Diffusion coefficient of a generalized exclusion process with up to 3 particles a site

Each site of an infinite chain holds 0 to 3 particles. Strings of adjacent sites change at these rates:
10 ⇌ 01: 2 both ways
11 ⇌ 02: 1 both ways
12 ⇌ 03: 4 both ways
20 ⇌ 11: 1 both ways
21 ⇌ 12: 1 both ways
22 ⇌ 13: 2 both ways
30 ⇌ 21: 4 both ways
31 ⇌ 22: 2 both ways
32 ⇌ 23: 4 both ways
In equilibrium the sites are independent, and 0, 1, 2, 3 have probabilities 1/4, 1/4, 1/4, 1/4. Particles are conserved, so there is no gap: if nothing else is conserved, hydrodynamics predicts that a wave of small wave number k relaxes at the rate Dk². Bound the Green–Kubo coefficient D.

Bounds are rounded outwards (lower ones down, upper ones up). Percentages come from the printed bounds, and the one after “at least” is rounded down.

The density is 3/2, and the particle number's variance per site is χ = 5/4. By the Varadhan–Spohn formula, Dχ is the infimum of ΣPc(d + δG)². The sum is over the forward moves, of probability P, rate c and particle displacement d, and δG is the change in any weighted count G of local patterns. G = 0 gives Dχ ≤ (1/16)(2) + (1/16) + (1/16)(4) + (1/16) + (1/16) + (1/16)(2) + (1/16)(4) + (1/16)(2) + (1/16)(4) = 21/16, so D ≤ 21/20.

Upper bounds. Let N count a pattern, with * for any site. Scaling one count optimally removes b²/A, where b = ΣPc·d·δG and A = ΣPc·δG². For G = N(12) − N(21), the flux Pc splits by (d, δG) as (1, −1): 27/64, (1, 0): 77/128, (1, 1): 1/4, (1, 2): 5/128. The distinct gains from a pattern of up to 2 sites that contains no 0, alone or less its mirror image:
G | b | A | D ≤
N(12) | −3/64 | 21/32 | 1.048
N(13) | 1/64 | 7/16 | 1.050
N(12) − N(21) | −3/32 | 53/64 | 1.042
N(13) − N(31) | 1/32 | 85/128 | 1.049
Together, N(12) − N(21) and N(23) − N(32) have A = [[106,65], [65,105]]/128 and b = (−3/32, 0). The weights −A⁻¹b = (0.182, −0.113) remove b·A⁻¹b, and give D ≤ 1.037.

Lower bounds. Take other reversible rates a, of either sign, on the same moves, such that forward minus backward rates in a window equal h(window less its last site) − h(window less its first). Then ΣPa·δG = 0 for every G, and Cauchy–Schwarz gives Dχ ≥ (ΣPad)²/Σ(Pa²/c).
With each rule padded to 2 sites, take a = 5 for 10→01, 1 for 11→02, 8 for 12→03, 1 for 20→11, 4 for 21→12, 3 for 22→13, 8 for 30→21, 3 for 31→22, 7 for 32→23. Then h = 5[1] + [2] + 8[3], where brackets test a pattern. So Dχ ≥ (5/2)²/(335/64), and D ≥ 64/67.

Optimizing over all patterns, or all such rates, within a window:
sites | independent choices of a | D ≥ | D ≤ | seconds
2 | 3 | 0.9557 | 1.0364 | 0.01
3 | 3 | 0.9557 | 1.0354 | 0.06
4 | 24 | 1.0314 | 1.0353 | 1
5 | 78 | 1.0328 | – | 1

So 1.0328 ≤ D ≤ 1.0353, a width of 0.24% of the upper bound. The uncorrelated estimate G = 0 is too high by at least 1.4%. With the same rates at other densities (a on 4 sites, G on 3):
density | bound from G = 0 | D ≥ | D ≤
51/410 | 1.487 | 1.479 | 1.481
9/20 | 1.072 | 1.050 | 1.053
51/20 | 1.785 | 1.777 | 1.779
1179/410 | 2.898 | 2.895 | 2.896